Casimir bounds for Mn₈ as a singly bridged double cubane

All 8 sites are Mn³⁺ (s = 2). H = Σ J Sᵢ·Sⱼ over 13 bonds (model values, cm⁻¹):
J = 10 on 4–5
J = 6 on 1–2, 1–3, 1–4, 2–3, 2–4, 3–4, 5–6, 5–7, 5–8, 6–7, 6–8, 7–8
Bound E₀, the lowest of its 390,625 energies, by splitting H into solvable pieces.

Bounds are rounded outwards (lower ones down, upper ones up). Gaps, the slack and its shares come from the printed numbers.

If H is a sum of pieces, E₀ is at least the sum of their lowest eigenvalues. S(A) sums the spins on the sites A, so S(A)² = Σ s(s+1) + 2Σ Sᵢ·Sⱼ. Two such spins of sizes a and b, coupled to c (written a ⊗ b → c), have S(A)·S(B) = [c(c+1) − a(a+1) − b(b+1)]/2. Images are under the 72 symmetries generated by (2 3), (7 8), (6 7), (1 2) and (1 6)(2 7)(3 8)(4 5).

Minimizing each bond, E₀ ≥ −12×6×2×(2 + 1) − 10×2×(2 + 1) = −492. That would need S₄·S(1,2,3,5) = −4×6 = −24, below its minimum −18.

A star is a site with some of its neighbours. A linear program shares the couplings among stars:
  5 S₄·S(1,2,3,5) ≥ −5×2×(8 + 1) = −90; likewise S₅·S(4,6,7,8)
  S₁·S(2,3,4) ≥ −2×(6 + 1) = −14; likewise S₂·S(1,3,4), S₃·S(1,2,4), S₆·S(5,7,8), S₇·S(5,6,8) and S₈·S(5,6,7)
  2 S₁·S(2,3) ≥ −2×2×(4 + 1) = −20; likewise S₂·S(1,3), S₃·S(1,2), S₆·S(7,8), S₇·S(6,8) and S₈·S(6,7)
Pairs in several pieces get their full J: 2×2 + 2×1 = 6 on 1–2; 5 + 1 = 6 on 1–4; 2×5 = 10 on 4–5 (and pairs equivalent by symmetry). So E₀ ≥ −2×90 − 6×14 − 6×20 = −384. No weights do better: ⟨Sᵢ·Sⱼ⟩ = −5 on 1–2, 1–3, 2–3, 6–7, 6–8, 7–8; −4 on 1–4, 2–4, 3–4, 5–6, 5–7, 5–8; −6 on 4–5 obeys all such inequalities at this energy. But it makes S(1,2,3,4)² = 24 + 2×(−3×5 − 3×4) = −30, below its minimum 0.

Adding triangles and tetrahedra:
  3 S(1,2,3,4)² ≥ 0; likewise S(5,6,7,8)²
  10 S₄·S₅ ≥ −10×2×(2 + 1) = −60
Subtract the squares' s(s+1) terms, 24×6 = 144. So E₀ ≥ −60 − 144 = −204. Bicliques such as S(1,2)·S(3,4) gain nothing.

S(A)², S(B)² and S(A)·S(B) commute, so mixed pieces are solvable too, bonded or not:
  5 S₄·S(1,2,3,5) + 1.25 S(1,2,3,5)² is least at 2 ⊗ 4 → 2: 5×(−10) + 1.25×20 = −25 [2 images]
  S₄·S(1,2,3) + 0.75 S(1,2,3)² is least at 2 ⊗ 2 → 0: (−6) + 0.75×6 = −1.5 [2 images]
  −2.5 S₄·S(6,7,8) + S(6,7,8)² is least at 2 ⊗ 2 → 4: −2.5×4 + 6 = −4 [2 images]
Pairs in several pieces get their full J: 2.5 + 2 + 1.5 = 6 on 1–2; 5 + 1 = 6 on 1–4; 2.5 − 2.5 = 0 on 1–5; 2×5 = 10 on 4–5 (and pairs equivalent by symmetry). Subtract the squares' s(s+1) terms, 20.5×6 = 123. So E₀ ≥ −2×25 − 2×1.5 − 2×4 − 123 = −184.

Any state's mean energy bounds E₀ from above. A collinear state with 2, 3, 5, 6 down frustrates 1–4, 2–3, 5–6, 7–8 and gives −40 − 8×24 + 4×24 = −136. In a coupled state Sᵢ acts as gᵢS(A) (projection theorem), with g = 1 at first. Joining A to B adds the energy K times the product S(A)·S(B), where K = Σ J gᵢgⱼ over the bonds between them:
  Align S(1,5) to 4: g = 1/2.
  Align S(4,6) to 4: g = 1/2.
  S₂ with S₃, 2 ⊗ 2 → 0: product (0 − 6 − 6)/2 = −6, K = 6, energy −36.
  S₇ with S₈, 2 ⊗ 2 → 0: product (0 − 6 − 6)/2 = −6, K = 6, energy −36.
  S(1,5) with S(4,6), 4 ⊗ 4 → 0: product (0 − 20 − 20)/2 = −20, K = 2×6×(1/2)×(1/2) + 10×(1/2)×(1/2) = 5.5, energy −110.
So E₀ ≤ −2×36 − 110 = −182, with S = 0.

method | certified E₀ | relative gap to −182.11
13 bonds | ≥ −492.00 | 170%
+ 46 stars | ≥ −384.00 | 111%
+ 10 triangles and tetrahedra | ≥ −204.00 | 12%
+ 6 bicliques | ≥ −204.00 | 12%
6 pieces as above | ≥ −184.00 | 1.0%
SDP, ⟨O†O⟩ ≥ 0 for O linear in the spins (5 moments, <0.1 s) | ≥ −204.01 | 12%
SDP, O quadratic (37 moments, <0.1 s) | ≥ −183.36 | 0.69%
collinear | ≤ −136.00 | 25%
coupled | ≤ −182.00 | 0.060%
matrix-product state (20 multiplets kept, S = 0, 0.8 s) | ≤ −182.11 | 0

Uncertified ⟨Sᵢ·Sⱼ⟩, averaged over images, in the matrix-product state (coupled state in brackets): −2.00 (−2.00) on 1–2, −1.70 (−1.67) on 1–4, −4.88 (−5.00) on 4–5. The last split's slack, −182.11 + 184 = 1.89, divides among its pieces by how far their means in that state (from unrounded correlations) exceed their minima:
piece | mean | minimum | share with images
S₄·S(1,2,3) + 0.75 S(1,2,3)² | −0.612 | −1.5 | 94%
5 S₄·S(1,2,3,5) + 1.25 S(1,2,3,5)² | −24.973 | −25 | 3%
−2.5 S₄·S(6,7,8) + S(6,7,8)² | −3.973 | −4 | 3%